⁷⁴Rb in the f7/2–p3/2–p1/2–f5/2 shell model with pairing and quadrupole forces

⁷⁴Rb is modelled as 17 protons and 17 neutrons outside an inert ⁴⁰Ca core, in the finite basis of the orbits 0f7/2, 1p3/2, 1p1/2 and 0f5/2 at ε = 0, 2.1, 4 and 6.5 MeV. They interact only through isovector pairing of time-reversed states, with G = 0.4 MeV (so that a J = 0 pair in one orbit gains (j + ½)G), and the force −0.12 MeV·(r₁r₂/b²)² P₂(cos θ₁₂) between distinct nucleons, for oscillator orbitals of length b. Bound the ground-state energy E, the lowest of 121,440 levels.

After allowing for any numerical error, bounds are rounded outwards (lower ones down, upper ones up). Gaps come from the printed numbers, and each set of other percentages is rounded to sum to 100%, counting any unlisted rest.

Some diagonal elements of the interaction V, in MeV:
p1/2–p1/2, J = 0, 1: −0.40, 0
p1/2–f5/2, J = 2, 3: 0.07, −0.34 (T = 0) and −0.07, 0.34 (T = 1)
f5/2–f5/2, J = 0…5: −1.76, −0.36, −0.06, 0.23, 0.28, −0.20
Between J = 0 pairs in f7/2, p3/2, p1/2, f5/2, V ≈ [−2.18, −1.74, −0.80, −1.47; −1.74, −1.29, −1.25, −1.10; −0.80, −1.25, −0.40, −1.27; −1.47, −1.10, −1.27, −1.76].

Average over all determinants of protons (f7/2)⁸ (p3/2)⁴ (p1/2)² (f5/2)³, neutrons (f7/2)⁸ (p3/2)⁴ (p1/2)² (f5/2)³. Pair counts times means of the unrounded V, isospin 0 then 1, are 36·(−0.0643) + 84·0.0255 for f7/2–f7/2, 32·(−0.1080) + 96·0.1080 for f7/2–p3/2, 24·(−0.0116) + 72·0.0116 for f7/2–f5/2, 10·(−0.0972) + 18·0.0287 for p3/2–p3/2, 8·(−0.2430) + 24·0.2430 for p3/2–p1/2, 12·(−0.0240) + 36·0.0240 for p3/2–f5/2, 3·0 + 3·(−0.4000) for p1/2–p1/2, 6·(−0.1680) + 18·0.1680 for p1/2–f5/2 and 5.25·(−0.0793) + 9.75·0.0311 for f5/2–f5/2, with a mean of 0 for the other 64 pairs. With Σε = 71.8, this centroid gives E ≤ 83.81.

H is the sum over 561 pairs of V + (ε₁ + ε₂)/33, whose lowest eigenvalues, with their (J, T), are at least −5.221 (0, 1), −1.330 (1, 0), −1.178 (3, 0) and −1.136 (2, 1). So E ≥ 561·(−5.221) ≥ −2928.99.

Minimizing ⟨H⟩ over two-body density matrices that obey necessary conditions gives a lower bound. Coupled to good angular momentum, the matrix has 195 entries. D, Q and G require ⟨O†O⟩ ≥ 0 for O = aa, a†a† and a†a, and T1 and T2 require ⟨O†O + OO†⟩ ≥ 0 for a†a†a† and a†a†a, in blocks labelled by the rank and isospin of O. Where a row's optimum clearly violates a block not yet imposed, one is named.
conditions | blocks, largest size | E ≥ | gap | violated eigenvalue | time
D | 14, 8 | −2928.90 | 95846% | G(1, 0): −35 | 50 ms
DQ | 28, 8 | 20.07 | 1930% | G(1, 0): −0.93 | 0.1 s
DG | 30, 13 | 58.41 | 709% | Q(2, 0): −0.13 | 0.2 s
DQG | 44, 13 | 71.82 | 282% | T2(5/2, 1/2): −0.084 | 0.2 s
+T1 | 63, 61 | 71.82 | 282% | T2(5/2, 1/2): −0.084 | 3 s
+T2 | 84, 183 | 74.35 | 201% | – | 41 s
From above, Hartree–Fock (0.5 s) gives 80.67. So 74.35 ≤ E ≤ 80.67 MeV, with the lower bound from the +T2 row, whose own certificate isn't printed. Gaps to that upper bound are shares of 3.14 MeV, the trial state's gain below the centroid, and include that state's own error.

In the trial state, the DQG certificate's squares make up its gap of 8.85 MeV (G 91%, Q 9%). Of its 16 G blocks, these matter most. Listed, from unrounded values, are the lowest eigenvalue at the DQ optimum, the MeV lost if the block is dropped, its squares' value in the trial state, and the main transitions in its leading square.
block | eigenvalue | loss | value | transitions
(1, 0) | −0.93 | 2.7 | 1.30 | 65% f7/2→f7/2, 26% f5/2→f5/2, 8% p3/2→p3/2
(0, 1) | 0.20 | 2.5 | 0.52 | 38% f7/2→f7/2, 27% f5/2→f5/2, 18% p3/2→p3/2
(3, 0) | −0.90 | 1.1 | 2.21 | 44% p1/2→f7/2, 11% f5/2→f5/2, 8% f7/2→f7/2
(2, 0) | −0.90 | 0.48 | 1.31 | 48% f5/2→f7/2, 16% p3/2→f7/2, 11% f5/2→p3/2
(1, 1) | −0.16 | 0.39 | 0.69 | 51% f5/2→f7/2, 13% f5/2→p3/2, 10% f5/2→f5/2
(5, 0) | −0.88 | 0.31 | 1.10 | 47% p3/2→f7/2, 26% f5/2→f7/2, 11% f7/2→p3/2
(4, 0) | −0.74 | 0.12 | 0.60 | 83% p1/2→f7/2, 8% f5/2→f7/2, 7% f7/2→p1/2
(6, 0) | −0.50 | 0.032 | 0.22 | 95% f5/2→f7/2, 5% f7/2→f5/2

The orbits' occupations (uncertified), and the number of pairs in the fullest J = 0 isotriplet, with I the total spin:
optimum | f7/2 | p3/2 | p1/2 | f5/2 | pairs | ⟨I²⟩
DQ | 14.81 | 6.75 | 3.07 | 9.37 | 16.93 | −188.4
DQG | 15.66 | 7.28 | 3.05 | 8.00 | 4.51 | 0.0
+T1 | 15.66 | 7.28 | 3.05 | 8.00 | 4.51 | 0.0
+T2 | 15.78 | 7.49 | 3.31 | 7.42 | 3.98 | 0.7
Hartree–Fock | 15.97 | 7.82 | 3.40 | 6.81 | 2.99 | 15.1

With ⟨H⟩ ≤ 80.67 added, the last rung proves that the lowest state has, on average, 13.99 to 16.00 nucleons in f7/2, 4.92 to 8.00 in p3/2, 0.64 to 4.00 in p1/2 and 5.99 to 10.71 in f5/2.